The saturation field of the Hubbard model on the chain

Spin-½ electrons move on an infinite one-dimensional lattice. The bonds are j–(j+1). Each site has two bonds.

  H = −Σ_bonds t T_ij + Σ_sites (U/2) q_i²,

with T_ij = Σ_σ (c†_iσ c_jσ + h.c.) and q_i = n_i − 1. Here t = 1 and U = 3. There is n = 1 electron per site. A field adds −ω times the total Sᶻ. What is the least ω = ω_c at which the state with all spins up is a ground state?

Bounds are rounded outwards (lower ones down, upper ones up), and Lanczos's values of Δ up; a tiny safety margin can shift even round values. Percentages come from the printed bounds.

A lower bound on ω_c. The polarized state cannot hop, and is an eigenstate of H with energy 0 per site. If one flipped spin changes H by Δ, a dilute gas of them wins for ω < −Δ. Apply S⁻_i, summed over the cells R with phase exp(ikR) at k = π. Lanczos's recursion from this state has the diagonal elements 0, 3, 3, 3, 3 and squared couplings 8, 4, 4, 4. Two vectors give Δ = 1.5 − √(2.25 + 8) ≤ −1.7015, and further ones −1.9380, −1.9854 and −1.9964.
A larger basis has every configuration, up to translation, that H reaches in a few steps from a flip within one site. With 25 of them, the lowest Δ is about 0.000 at k = 0, −0.174 at π/6, −0.606 at π/3, −1.123 at π/2, −1.583 at 2π/3, −1.892 at 5π/6 and −2.000 at π. At k = π the proved bounds are:
steps | configurations | ω_c is at least
1 | 3 | 1.7015
2 | 5 | 1.9380
3 | 7 | 1.9854
4 | 9 | 1.9964
6 | 13 | 1.9997
9 | 19 | 1.9999
Going on to 25 configurations adds nothing at this precision.
The flip can also fall apart. A hole at k = π changes H by at most −0.5000, and a distant down electron at k = 0 by at most −0.5000, so ω_c ≥ 1, which is no better.

An upper bound. Spread the terms of one cell of H − ωSᶻ over equivalent places in a cluster operator h. The whole is then a positive sum of symmetric copies of h, so if all spins up is lowest in each, it is an exact ground state. The table has the least ω for which this was proved, with each type of term's total shared equally and with the shares optimized.
row | sites | bonds | equal weights | optimized | excess over 1.9999 | seconds
(a) | 0 1 | 1 | 2.773 | 2.773 | 39% | <0.1
(b) | 0 1 2 | 2 | 2.731 | 2.373 | 19% | <0.1
(c) | 0 1 2 3 | 3 | 2.640 | 2.192 | 9.6% | 0.1
(d) | 0 1 2 3 4 | 4 | 2.555 | 2.101 | 5.1% | 0.3
(e) | 0 1 2 3 4 5 | 5 | 2.484 | 2.054 | 2.7% | 0.8
(f) | 0 1 2 3 4 5 6 | 6 | 2.426 | 2.030 | 1.5% | 3

Row (a), with sites numbered from 1 as listed, has bonds 12. At ω = 2.78, take
  h = −T_12 + 1.5(q_1² + q_2²)/2 − 2.78(Sᶻ_1 + Sᶻ_2)/2.
All spins up has −1.39. With Sᶻ lower by ½, 1, 3/2, … the lowest levels exceed that by about 0.45, 0.004, 1.84, 2.78. So ω_c ≤ 2.78. The table's 2.773 has a separate certificate, not shown, with less rounded coefficients.

Row (b) has bonds 12 23. At ω = 2.38, take
  h = −(T_12 + T_23)/2 + 0.407(q_1² + q_3²)/2 + 1.093 q_2² − 1.191(Sᶻ_1 + Sᶻ_3)/2 − 1.189 Sᶻ_2.
All spins up has −1.19. The levels exceed that by about 0.17, 0.003, 0.39, 0.54, 1.82, 2.38. So ω_c ≤ 2.38. The table's 2.373 has a separate certificate.

Row (d) has bonds 12 23 34 45. At ω = 2.11, take
  h = −0.278(T_12 + T_45)/2 − 0.722(T_23 + T_34)/2 + 0.023(q_1² + q_5²)/2 + 0.82(q_2² + q_4²)/2 + 0.657 q_3² − 0.298(Sᶻ_1 + Sᶻ_5)/2 − 1.054(Sᶻ_2 + Sᶻ_4)/2 − 0.758 Sᶻ_3.
All spins up has −1.055. The levels exceed that by about 0.03, 0.002, 0.05, 0.07, 0.21, 0.29, 0.70, 0.87, 1.77, 2.11. So ω_c ≤ 2.11. The table's 2.101 has a separate certificate.

Row (e) has bonds 12 23 34 45 56. At ω = 2.06, take
  h = −0.17(T_12 + T_56)/2 − 0.499(T_23 + T_45)/2 − 0.331 T_34 − 0.005(q_1² + q_6²)/2 + 0.498(q_2² + q_5²)/2 + 1.007(q_3² + q_4²)/2 − 0.18(Sᶻ_1 + Sᶻ_6)/2 − 0.691(Sᶻ_2 + Sᶻ_5)/2 − 1.189(Sᶻ_3 + Sᶻ_4)/2.
All spins up has −1.03. The levels exceed that by about 0.02, 0.001, 0.02, 0.03, 0.09, 0.14, 0.33, 0.42, 0.83, 1.00, 1.76, 2.06. So ω_c ≤ 2.06. The table's 2.054 has a separate certificate.

Row (f) is best, and equal weights reach only 2.426. Result: 1.9999 ≤ ω_c ≤ 2.03. So no larger complex can lie more than 0.0301 per flip below the best of the trial states. The upper bound comes from row (f), by a separate certificate that is not shown.